A one-dimensional cluster A₂BC with contact forces

The real line holds two bosons A of mass 3, one particle B of mass 2 and one particle C of mass 2. H = Σpᵢ²/2mᵢ + Σgᵢⱼδ(xᵢ − xⱼ) over six pairs (ħ = 1), where g(AA) = −4, g(AB) = −4, g(AC) = −2 and g(BC) = −3. Is A₂BC stable, and where is the bottom E of its spectrum?

Decimal bounds, including those on the margin of stability, are rounded outwards (lower ones down, upper ones up). Percentages come from the printed bounds.

A pair of reduced mass μ has the cusp exp(−κ|x|), with κ = −μg: κ(AA) = 4 × 3/2 = 6, κ(AB) = 4 × 6/5 = 24/5, κ(AC) = 2 × 6/5 = 12/5 and κ(BC) = 3 × 1 = 3. So A₂ is bound at −½ × 6 × 4 = −12, AB is bound at −½ × 24/5 × 4 = −48/5, AC is bound at −½ × 12/5 × 2 = −12/5 and BC is bound at −½ × 3 × 3 = −9/2.

Hall–Post: the internal kinetic energy is the sum of the pairs' relative ones with weights (mᵢ + mⱼ)/10, and each weight divides that pair's energy. That gives E ≥ −12/(3/5) − 2 × (48/5)/(1/2) − 2 × (12/5)/(1/2) − (9/2)/(2/5) = −317/4 = −79.2500.

Barta: E is at least the least Hψ/ψ of any positive ψ. The product ψ of the six cusps cancels every δ, and decays in each gap at the rate a = Σκ of the pairs spanning it. With vᵢ = −∂ᵢ ln ψ/mᵢ, the six orderings up to reflection have
ordering | a | v | Hψ/ψ = −Σ½mv² | probability
AABC | 66/5, 72/5, 39/5 | −22/5, −2/5, 33/10, 39/10 | −726/25 − 6/25 − 1089/100 − 1521/100 = −2769/50 | 0.2215
AACB | 66/5, 72/5, 63/5 | −22/5, −2/5, 9/10, 63/10 | −726/25 − 6/25 − 81/100 − 3969/100 = −3489/50 | 0.1371
ABAC | 66/5, 81/5, 39/5 | −22/5, −3/2, 14/5, 39/10 | −726/25 − 9/4 − 294/25 − 1521/100 = −2913/50 | 0.1969
ABCA | 66/5, 81/5, 66/5 | −22/5, −3/2, 3/2, 22/5 | −726/25 − 9/4 − 9/4 − 726/25 = −3129/50 | 0.1163
ACAB | 66/5, 81/5, 63/5 | −22/5, −3/2, 6/5, 63/10 | −726/25 − 9/4 − 54/25 − 3969/100 = −3657/50 | 0.1219
BAAC | 63/5, 81/5, 39/5 | −63/10, −6/5, 14/5, 39/10 | −3969/100 − 54/25 − 294/25 − 1521/100 = −3441/50 | 0.2063
The least value, in ACAB, proves E ≥ −3657/50 = −73.1400. The probabilities go as 1/Πa, and averaging with their unrounded values gives E ≤ −63.6960.

The v need not be a gradient. Squaring ∂ᵢ + mᵢvᵢ proves E ≥ −max Σ½mv² whenever the separation speeds of two neighbours, before and after their exchange, add up to at least −2g: 8 for AA, 8 for AB, 4 for AC and 6 for BC. The optimum rounds to this, with v reversed and negated in mirror images.
ordering | v | Σ½mv²
AABC | −4.62, −0.62, 3.3, 4.54 | 64.0948
AACB | −4.33, −0.33, 1.11, 5.87 | 63.9757
ABAC | −4.7, −1.29, 2.79, 4.18 | 63.94765
ABCA | −4.59, −1.3, 1.7, 4.31 | 64.0463
ACAB | −4.13, −1.41, 1.15, 5.86 | 63.8968
BAAC | −5.93, −1.34, 2.66, 3.94 | 63.9953
In BAAC, for instance, BA has 4.59 + 3.41 = 8 with ABAC, AA has 2 × 4 = 8 and AC has 1.28 + 2.72 = 4 with BACA. Hence E ≥ −64.0948.

For an upper bound, let the rate in a gap depend freely on the two groups that it separates: a = 13.4 for A–ABC, 12.1 for B–A₂C, 8.3 for C–A₂B, 14.7 for A₂–BC and 16.2 for AB–AC.
ordering | probability, rounded to sum to 1 | v | Σ½mv² | contacts Σga
AABC | 0.2091 | −67/15, −13/30, 3.2, 4.15 | 57.67 | −53.6 − 58.8 − 24.9 = −137.3
AACB | 0.1434 | −67/15, −13/30, 1.3, 6.05 | 68.50 | −53.6 − 29.4 − 36.3 = −119.3
ABAC | 0.1897 | −67/15, −1.4, 79/30, 4.15 | 59.51 | −53.6 − 64.8 − 16.6 = −135
ABCA | 0.1175 | −67/15, −1.4, 1.4, 67/15 | 63.77 | −53.6 − 48.6 − 26.8 = −129
ACAB | 0.1302 | −67/15, −1.4, 41/30, 6.05 | 71.29 | −26.8 − 32.4 − 48.4 = −107.6
BAAC | 0.2101 | −6.05, −41/30, 79/30, 4.15 | 67.03 | −48.4 − 64.8 − 16.6 = −129.8
The unrounded entries give E ≤ −63.8366, and sums of 3, 8 and 24 such functions, with identical particles told apart and then symmetrized, give −63.8578, −63.8875 and −63.8939 (0.91 s).

Against E ≤ −63.8939, relative gaps are 24% for Hall–Post, 14% for Barta and 0.16% for the unrounded v, whose bound is −63.9954 (10 ms). Uncertified, the optimum's multipliers (and the trial state) give probability 0.217 (0.213) to BAAC, 0.194 (0.203) to AABC and 0.182 (0.187) to ABAC, the trial state's three likeliest orderings, while ⟨δ⟩ is 8.09 (8.10) for AA, 7.24 (7.20) for AB, 5.33 (5.39) for AC and 5.45 (5.39) for BC.

The same bound on the fragments gives thresholds of at least −41.5600 for C + A₂B, at least −21.1683 for A + ABC, at least −20.5744 for B + A₂C, −33/2 for A₂ + BC and −12 for AB + AC. So A₂BC is stable, by at least 22.3339, or about 35% of |E|.